A Landau-level droplet of eight bosons at L = 36 with V₀, V₂ and V₄ repulsion: bounds from smaller clusters

Eight bosons in the plane are restricted to one Landau level, with orbitals of angular momentum 0, 1, 2, … and total angular momentum L = 36, which leaves 5,812 states. A pair of relative angular momentum m (even) has the energy V_m = 1 at m = 0, 0.5 at m = 2, 0.25 at m = 4 and 0 beyond. Bound the least interaction energy E.

Bounds are rounded outwards (lower ones down, upper ones up), the certificate's constant down, and the first term of each S(x) up. Gaps come from the printed numbers.

The energy is Σ V_m n_m, where n_m ≥ 0 is the mean number of pairs with that m, so conditions on the n_m bound it from below. The m of the 28 pairs sum to 8/2 times the part of L that isn't in the centre of mass, so Σ m n_m ≤ 8·36/2 = 144, a mean m ≤ 36/7. The optimum, on the convex hull of V_m, is n₂ = 6 and n₆ = 22, with V₂ = 0.5 and V₆ = 0, so E ≥ 6·0.5 + 22·0 → 3.00.

The guiding-centre structure factor at wave number √x is a mean square. Averaged over directions, that says S(x) = 4 exp(x/2) + Σ n_m L_m(x) ≥ 0, with Laguerre's L_m. With the first term rounded up, that optimum has S(0.6) ≈ 5.4 + 6·(−0.020) + 22·(−0.543) ≈ −6.7. Imposing it at 19 points up to x = 5 gives 5.76, at n₀ ≈ 5.76, n₆ ≈ 20.44, n₁₀ ≈ 0.0962 and n₁₂ ≈ 1.70 (rounded afterwards). The rounded certificate is V_m ≥ 0.5445 − 0.0462 m + 0.44 L_m(0.6) + 0.0155 L_m(4) for m = 0, 2, …, 36, so E ≥ 28·0.5445 − 0.0462·144 − 0.44·5.4 − 0.0155·29.56 ≥ 5.75. The unrounded certificate, which isn't printed, proves the stronger 5.76.

Clusters give another bound. Let e_k(M) be the least energy of k particles with angular momentum M. Any k of the eight have the same energy per pair as the whole, and a mean internal M ≤ 36(k − 1)/7, so the lower convex hull of e_k over all M ≤ 36 bounds that energy. Only M near the mean are listed, but the hull also takes in the others, bounded by diagonalization or by the hull for k − 1.
k = 3, mean M ≤ 72/7: for M = 6 to 15, e₃ ≥ 1.125, 1.1249, 0.8437, 0.5856, 0.5856, 0.5833, 0.2267, 0.2267, 0.2267, 0.0532. The hull rests on M = 9 and 12, so E ≥ (28/3)·[(4/7)·0.5856 + (3/7)·0.2267] ≥ 4.03.
k = 4, mean M ≤ 108/7: for M = 11 to 20, e₄ ≥ 2.0061, 1.669, 1.669, 1.4866, 1.2941, 1.0911, 1.0911, 0.9792, 0.9094, 0.6552. The hull rests on M = 12 and 16, so E ≥ (28/6)·[(1/7)·1.669 + (6/7)·1.0911] ≥ 5.47.
k = 5, mean M ≤ 144/7: for M = 16 to 25, e₅ ≥ 3.2259, 3.0476, 2.6609, 2.6041, 2.301, 2.2453, 2.1522, 1.9758, 1.8462, 1.694. The hull rests on M = 20 and 25, so E ≥ (28/10)·[(31/35)·2.301 + (4/35)·1.694] ≥ 6.24.

From above, the best single configuration, in the orbitals 1⁴ 8⁴ (exponents are occupations), has n₀, n₂, …, n₁₄ ≈ 4.74, 9.88, 1.38, 5.71, 3.51, 0.46, 0.51, 0.63 and, from all its unrounded n_m, E ≤ 10.03. Diagonalization gives 4.23, 4.48, 4.02, 8.10, 3.94, 1.27, 0.99, 0.68 and E ≤ 7.48.
bound | largest matrix | E ≥ | gap/7.48 | time
pairs | 1 | 3.00 | 60% | –
pairs and S(x) | 1 | 5.76 | 23% | 20 ms
k = 3 | 27 | 4.03 | 46% | 10 ms
k = 4 | 150 | 5.47 | 27% | 30 ms
k = 5 | 1226 | 6.24 | 17% | 2 s

For L = 33 to 38, the best of these methods, rerun at each L, put E in [7.01, 8.17], [6.73, 7.92], [6.44, 7.70], [6.24, 7.48], [6.05, 7.32], [5.86, 7.07].